A ladder of bounds on the lowest ¹A₁, ³B₂ and ¹B₂ levels of Li₂H₂⁶⁺ (R × 5R/4 rectangle, R = 1.25 bohr)

Two electrons move in the continuum around fixed nuclei: Li(1), Li(2), H(1) and H(2) go round a rectangle, whose side Li(1)–Li(2) is R and whose side Li(2)–H(1) is 5R/4, where R = 1.25. In atomic units Ĥ = h₁ + h₂ + 1/r₁₂, with h = −∇²/2 − 3/r_Li(1) − 3/r_Li(2) − 1/r_H(1) − 1/r_H(2). Energies omit the nuclear repulsion, 1/1.25 + 9/1.25 + 2·3/1.5625 + 2·3/2.001 ≈ 14.839. The point group is C2v, with Li(1) at (0, −0.63, −0.39), Li(2) at (0, 0.63, −0.39), H(1) at (0, 0.63, 1.17) and H(2) at (0, −0.63, 1.17). In each of the sectors ¹A₁ (totally symmetric), ³B₂ (transforming like y) and ¹B₂, the levels are E₀ ≤ E₁ ≤ …, with each multiplet counted once. Enclose E₀.

Bounds are rounded outwards (lower ones and ρ down, upper ones up). Percentage gaps come from the printed numbers.

The simplest bound unites the centres. With the hydrogen-like g_A = −∇²/2 − 8/r_A, h = (3/8)g_Li(1) + (3/8)g_Li(2) + (1/8)g_H(1) + (1/8)g_H(2), so dropping the repulsion and filling each g's shells gives at least −64 for singlets (1s²) and −40 for triplets (1s 2s). The states of h below −1.66 are counted by the eigenvalues above 1 of its Birman–Schwinger kernel. Expanding that in 2024 Sturmians, with a bound on the rest, shows that eigenvalue number 28 is at most 0.972, so there are only 27: 11×a₁ + 7×b₂ + 6×b₁ + 3×a₂. Gaussian orbitals |i⟩ approximate those, and 5×a₁ + 2×b₁ + 4×b₂ + a₂ more allow for correlation. Bounds on their residuals prove h ≥ Σ eᵢ|i⟩⟨i| − 1.66(1 − P), where P projects on all 39. These are the main ones used below, with their radius about the centre of charge, their mean inverse distance from each kind of centre (which shows where they sit) and their e:

orbital | √⟨r²⟩ | ⟨1/r_Li(1)⟩ | ⟨1/r_H(1)⟩ | e
1a₁ | 0.831 | 1.88 | 0.59 | −8.550
1b₂ | 0.928 | 2.03 | 0.57 | −7.434
2a₁ | 1.23 | 0.81 | 1.07 | −4.961
3a₁ | 1.7 | 0.80 | 0.58 | −3.718
2b₂ | 1.6 | 0.72 | 0.96 | −3.692
3b₂ | 2.0 | 0.73 | 0.42 | −2.972

¹A₁ has 16·17/2 (a₁⊗a₁) + 11·12/2 (b₂⊗b₂) + 8·9/2 (b₁⊗b₁) + 4·5/2 (a₂⊗a₂) = 248 configurations. ³B₂ has 16·11 (a₁⊗b₂) + 8·4 (b₁⊗a₂) = 208 configurations. ¹B₂ has 16·11 (a₁⊗b₂) + 8·4 (b₁⊗a₂) = 208 configurations. Without repulsion a configuration has its bare energy, the sum of its e. A state with an electron outside P is only known to lie above −8.550 − 1.66 = −10.210, a ceiling on every bound from these orbitals. Bazley's projection restores part of the repulsion: by Cauchy–Schwarz, 1/r₁₂ is at least the operator that is (Q r₁₂ Q)⁻¹ on a set Q of configurations and 0 elsewhere, so that replacement lowers every level.

Alone in Q, a configuration is lifted by 1/⟨r₁₂⟩, which is less than its true ⟨1/r₁₂⟩, while the others stay at their bare energies. The lowest few are:

sector | configuration | bare | ⟨r₁₂⟩ | bare + 1/⟨r₁₂⟩ | ⟨1/r₁₂⟩
¹A₁ | (1a₁)² | −8.550 − 8.550 = −17.100 | 0.9607 | −16.06 | 1.42
¹A₁ | (1b₂)² | −7.434 − 7.434 = −14.868 | 1.071 | −13.93 | 1.41
¹A₁ | 1a₁ 2a₁ | −8.550 − 4.961 = −13.511 | 1.453 | −12.82 | 0.874
¹A₁ | 1a₁ 3a₁ | −8.550 − 3.718 = −12.268 | 1.607 | −11.65 | 0.839
³B₂ | 1a₁ 1b₂ | −8.550 − 7.434 = −15.984 | 1.343 | −15.24 | 0.826
³B₂ | 1b₂ 2a₁ | −7.434 − 4.961 = −12.395 | 1.573 | −11.76 | 0.733
³B₂ | 1a₁ 2b₂ | −8.550 − 3.692 = −12.242 | 1.791 | −11.68 | 0.649
³B₂ | 1a₁ 3b₂ | −8.550 − 2.972 = −11.522 | 1.924 | −11.00 | 0.625
¹B₂ | 1a₁ 1b₂ | −8.550 − 7.434 = −15.984 | 0.7028 | −14.56 | 1.93
¹B₂ | 1b₂ 2a₁ | −7.434 − 4.961 = −12.395 | 1.554 | −11.75 | 0.807
¹B₂ | 1a₁ 2b₂ | −8.550 − 3.692 = −12.242 | 1.776 | −11.68 | 0.713
¹B₂ | 1a₁ 3b₂ | −8.550 − 2.972 = −11.522 | 1.910 | −11.00 | 0.696

With Q made of all configurations of the lowest orbitals (41 s in all), each sector's first two levels are bounded as follows:

orbitals | size of Q in ¹A₁ | E₀ ≥ | E₁ ≥ | size of Q in ³B₂ | E₀ ≥ | E₁ ≥ | size of Q in ¹B₂ | E₀ ≥ | E₁ ≥
1 | 1 | −16.060 | −14.868 | 0 | −15.984 | −12.395 | 0 | −15.984 | −12.395
2 | 2 | −16.000 | −13.776 | 1 | −15.240 | −12.395 | 1 | −14.562 | −12.395
3 | 4 | −15.993 | −13.774 | 2 | −15.239 | −12.242 | 2 | −14.555 | −12.242
4 | 5 | −15.990 | −13.773 | 2 | −15.239 | −12.242 | 2 | −14.555 | −12.242
6 | 10 | −15.975 | −13.759 | 6 | −15.234 | −11.780 | 6 | −14.534 | −11.793
9 | 20 | −15.963 | −13.727 | 11 | −15.215 | −11.772 | 11 | −14.509 | −11.787
13 | 34 | −15.957 | −13.711 | 21 | −15.211 | −11.763 | 21 | −14.488 | −11.780
27 | 121 | −15.948 | −13.689 | 95 | −15.204 | −11.756 | 95 | −14.465 | −11.775
33 | 184 | −15.927 | −13.652 | 147 | −15.188 | −11.746 | 147 | −14.441 | −11.767
39 | 248 | −15.899 | −13.583 | 208 | −15.179 | −11.740 | 208 | −14.336 | −11.763

For a normalized ψ of K symmetrized correlated Gaussians, λ = ⟨Ĥ⟩ is an upper bound and r = (Ĥ − λ)ψ is the residual. If λ < ρ ≤ E₁, then (Ĥ − E₀)(Ĥ − ρ) ≥ 0, which gives Temple's E₀ ≥ λ − ‖r‖²/(ρ − λ). Even with half its kinetic energy, h is certified to stay above −14.2. So with T the electrons' kinetic energy and any s > 0, Ĥ + c ≥ (T + s)/2 for c = 28.4 + s/2. Dividing the product by Ĥ + c discounts the residual's short wavelengths, and gives the weighted bound E₀ ≥ λ − μ(ρ + c)/(ρ − λ) for a certified μ ≥ 2⟨r|(T + s)⁻¹|r⟩. Both norms are rounded up far enough to cover the rounding of λ.

¹A₁ has ρ = −13.583, s = 5 and c = 30.9:

K | λ | ‖r‖² | μ | Temple's bound | weighted bound | seconds
4 | −15.756 | 27.1 | 0.186 | −28.3 | −17.239 | 0.2
8 | −15.822 | 16.1 | 0.0497 | −23.02 | −16.207 | 0.6
16 | −15.8416 | 8.30 | 0.00978 | −19.52 | −15.9166 | 1.4
32 | −15.8452 | 4.27 | 0.00154 | −17.74 | −15.8570 | 3.1
64 | −15.84583 | 1.78 | 0.000184 | −16.633 | −15.84724 | 9.1
128 | −15.845897 | 0.580 | 2.12×10⁻⁵ | −16.103 | −15.846060 | 27
256 | −15.8459036 | 0.328 | 3.32×10⁻⁶ | −15.991 | −15.8459291 | 100

In the last row ρ − λ = 2.2629036, so the weighted bound subtracts 3.32×10⁻⁶·17.317/2.2629036 ≤ 0.0000255.

³B₂ has ρ = −11.74, s = 5 and c = 30.9:

K | λ | ‖r‖² | μ | Temple's bound | weighted bound | seconds
4 | −15.108 | 28.4 | 0.113 | −23.55 | −15.751 | 0.3
8 | −15.152 | 13.5 | 0.0238 | −19.11 | −15.286 | 0.5
16 | −15.1613 | 6.55 | 0.00474 | −17.08 | −15.1879 | 1.2
32 | −15.16313 | 3.99 | 0.000668 | −16.33 | −15.16687 | 2.9
64 | −15.163373 | 1.41 | 6.99×10⁻⁵ | −15.576 | −15.163765 | 8.9
128 | −15.1633964 | 0.528 | 7.89×10⁻⁶ | −15.318 | −15.1634406 | 27
256 | −15.16339882 | 0.353 | 1.48×10⁻⁶ | −15.267 | −15.16340711 | 110

In the last row ρ − λ = 3.42339882, so the weighted bound subtracts 1.48×10⁻⁶·19.16/3.42339882 ≤ 0.00000829.

¹B₂ has ρ = −11.763, s = 5 and c = 30.9:

K | λ | ‖r‖² | μ | Temple's bound | weighted bound | seconds
4 | −14.112 | 26.2 | 0.145 | −25.3 | −15.294 | 0.3
8 | −14.162 | 18.7 | 0.0449 | −21.96 | −14.521 | 0.6
16 | −14.1813 | 8.77 | 0.0102 | −17.81 | −14.2621 | 1.3
32 | −14.1851 | 3.12 | 0.00172 | −15.48 | −14.1987 | 2.9
64 | −14.18586 | 1.48 | 0.000217 | −14.797 | −14.18758 | 8.6
128 | −14.185937 | 0.616 | 2.52×10⁻⁵ | −14.441 | −14.186137 | 29
256 | −14.1859451 | 0.342 | 3.74×10⁻⁶ | −14.328 | −14.1859747 | 110

In the last row ρ − λ = 2.4229451, so the weighted bound subtracts 3.74×10⁻⁶·19.137/2.4229451 ≤ 0.0000296.

Here are the lower bounds together. In brackets is each one's gap to the best upper bound, relative to the ionization energy (the ion's ground energy, from a separate trial function, less this level's upper bound: −8.547 + 15.845 = 7.298 for ¹A₁, −8.547 + 15.163 = 6.616 for ³B₂, −8.547 + 14.185 = 5.638 for ¹B₂).

method | ¹A₁ | ³B₂ | ¹B₂
united centres | −64 (660%) | −40 (375%) | −64 (884%)
bare | −17.100 (17%) | −15.984 (12%) | −15.984 (32%)
Bazley, one configuration | −16.060 (2.9%) | −15.240 (1.2%) | −14.562 (6.7%)
Bazley, 39 orbitals | −15.899 (0.73%) | −15.179 (0.24%) | −14.336 (2.7%)
Temple | −15.991 (2.0%) | −15.267 (1.6%) | −14.328 (2.5%)
weighted | −15.8459291 (0.00035%) | −15.16340711 (0.00013%) | −14.1859747 (0.00053%)
E₀ ∈ | [−15.8459291, −15.8459036] | [−15.16340711, −15.16339882] | [−14.1859747, −14.1859451]

³B₂ − ¹A₁ is in [0.68249649, 0.68253028], and the first row whose bound on ³B₂ proves that order is "Bazley, one configuration". ¹B₂ − ¹A₁ is in [1.6599289, 1.6599840], and the first row whose bound on ¹B₂ proves that order is "Bazley, one configuration". Adding at least 14.838 for the centres puts ¹A₁ above −1.008, at least 7.992 above separated ground-state Li²⁺ + Li²⁺ + H⁺ + H⁺ (−9/2 − 9/2 = −9). Adding at least 14.838 for the centres puts ³B₂ above −0.326, at least 8.674 above separated ground-state Li²⁺ + Li²⁺ + H⁺ + H⁺. The lowest triplet is ³B₂, as the same methods give ³A₁ ≥ −12.811, ³B₁ ≥ −12.105 and ³A₂ ≥ −11.063. The last trial functions have these means, which are not bounds (Σ runs over the electrons, and equivalent centres are averaged):

state | kinetic energy | r₁₂ | 1/r₁₂ | Σ1/r_Li(1) | Σ1/r_H(1)
¹A₁ | 7.672 | 1.14 | 1.110 | 3.710 | 1.183
³B₂ | 9.701 | 1.38 | 0.800 | 3.890 | 1.163
¹B₂ | 8.339 | 0.812 | 1.652 | 3.637 | 1.177